Anharmonic zero-point energy of PF₂⁻

In dimensionless normal coordinates q ∈ ℝ³, without rotational and Coriolis terms, model PF₂⁻ by H = Σωᵢ(pᵢ² + qᵢ²)/2 + V₃ + V₄ + 0.008Σqᵢ⁶, with pᵢ = −i∂ᵢ. In cm⁻¹, ω₁ = 663 (P–F stretch), ω₂ = 610 (P–F stretch) and ω₃ = 298 (bend), and

V₃ = −25q₁³ − 17q₁²q₃ − 92q₁q₂² − 5.6q₂²q₃ − 11q₃³,
V₄ = 1.2q₁⁴ + 11q₁²q₂² − 1.1q₁²q₃² + 1.9q₂⁴ − 3q₂²q₃² + 0.73q₃⁴.

These are the leading terms, rounded, of a fit to B3LYP/def2-TZVPPD gradients, and the sextic wall is added by hand. Bound the lowest eigenvalue E. All claims are about this model, not about experiment.

Bounds, including any figure marked "at least", are rounded outwards (lower ones down, upper ones up), and the threshold for t is rounded up. Widths and percentages come from the printed numbers.

The wall is needed. Without it, the potential along q = t(0, 1, 1) is 454t² − 16.6t³ − 0.37t⁴, negative beyond t = 19.2, so a wave packet moved out there has arbitrarily low energy.

The harmonic ground state has energy 785.5, plus ¾(1.2 + 1.9 + 0.73) + ¼(11 − 1.1 − 3) = 4.5975 from V₄ and 0.045 from the wall. So E ≤ 790.1425. At second order, V₃'s mean slopes lower this by 83.5²/1326 + 27.8²/596 = 6.555, and its three-quantum states by 1.511 (1.124 from q₁q₂²). The result, 782.077, is no bound.

For polynomials Wᵢ(q), ‖(∂ᵢ + Wᵢ)ψ‖² ≥ 0 says that pᵢ² ≥ ∂ᵢWᵢ − Wᵢ². So E ≥ L if the potential plus Σωᵢ(∂ᵢWᵢ − Wᵢ²)/2 − L is a sum of squares. A semidefinite program finds W and Gram matrices of sizes 13 and 7, which are then made exact and checked. The slack is the distance from L to the best upper bound, 782.18, relative to the 7.96 by which the harmonic state lies above that.

terms in Wᵢ | coefficients | L | slack | time
linear | 7 | 547.0 | 2950% | 100 ms
linear, and qᵢ², qᵢ³ | 12 | 695.0 | 1100% | 100 ms
any quadratic (without qᵢ³) | 17 | 773.1 | 114% | 100 ms
cubic in qᵢ and one other mode | 30 | 780.9 | 16% | 90 ms
any cubic | 33 | 780.9 | 16% | 100 ms

Ritz's method gives E ≤ 783.66 with up to 2 quanta (10 states), 782.19 with up to 4 quanta (35 states) and 782.18 with up to 6 quanta (84 states). Up to 14 quanta change none of these digits.

The last certificate's largest terms are

W₁ ≈ 0.998q₁ − 0.085 − 0.043q₂² − 0.037q₁² − 0.011q₁q₃
W₂ ≈ 0.999q₂ − 0.102q₁q₂ + 0.005q₂q₃ − 0.003q₂q₃² + 0.003q₁²q₂
W₃ ≈ 0.997q₃ − 0.044 − 0.037q₃² − 0.034q₁² − 0.03q₂²

To first order, −92q₁q₂² calls for 2·(−92)/1883 = −0.098 as the coefficient of q₁q₂ in W₂; the optimum has −0.10. The dual program is a relaxation: it minimizes the energy over moments of q that obey just these inequalities. The next table gives the fall in L when one Wᵢ alone is kept linear, and uncertified moments for linear W / cubic W / the best Ritz state.

mode | loss | ⟨q⟩ | ⟨q²⟩ | ⟨q⁴⟩
1 (663) | 57 | 0.062 / 0.127 / 0.126 | 0.712 / 0.523 / 0.521 | 19.77 / 0.64 / 0.83
2 (610) | 69 | 0 | 0.739 / 0.508 / 0.506 | 41.40 / 0.55 / 0.77
3 (298) | 17 | 0.139 / 0.096 / 0.096 | 1.219 / 0.516 / 0.516 | 78.62 / 0.78 / 0.81

Of the first row's slack, the second row (one-mode terms) removes 63%, and the fourth (those and pairs of modes) 99.46%. For this model of PF₂⁻, 780.9 ≤ E ≤ 782.18, a width of 0.16% of E. The harmonic value 785.5 is too high by at least 3.3, and the second-order one is not excluded. With the wall raised from 0.008, the same methods give [781.50, 782.28] (width 0.78) at 0.024 and [782.09, 782.63] (width 0.54) at 0.08.

Gaps and ratios use the printed bounds unless stated. Intermediate decimals and uncertified values are each rounded from full precision. The final lower bound is the row 'any cubic', and needs its whole certificate, not just the terms printed.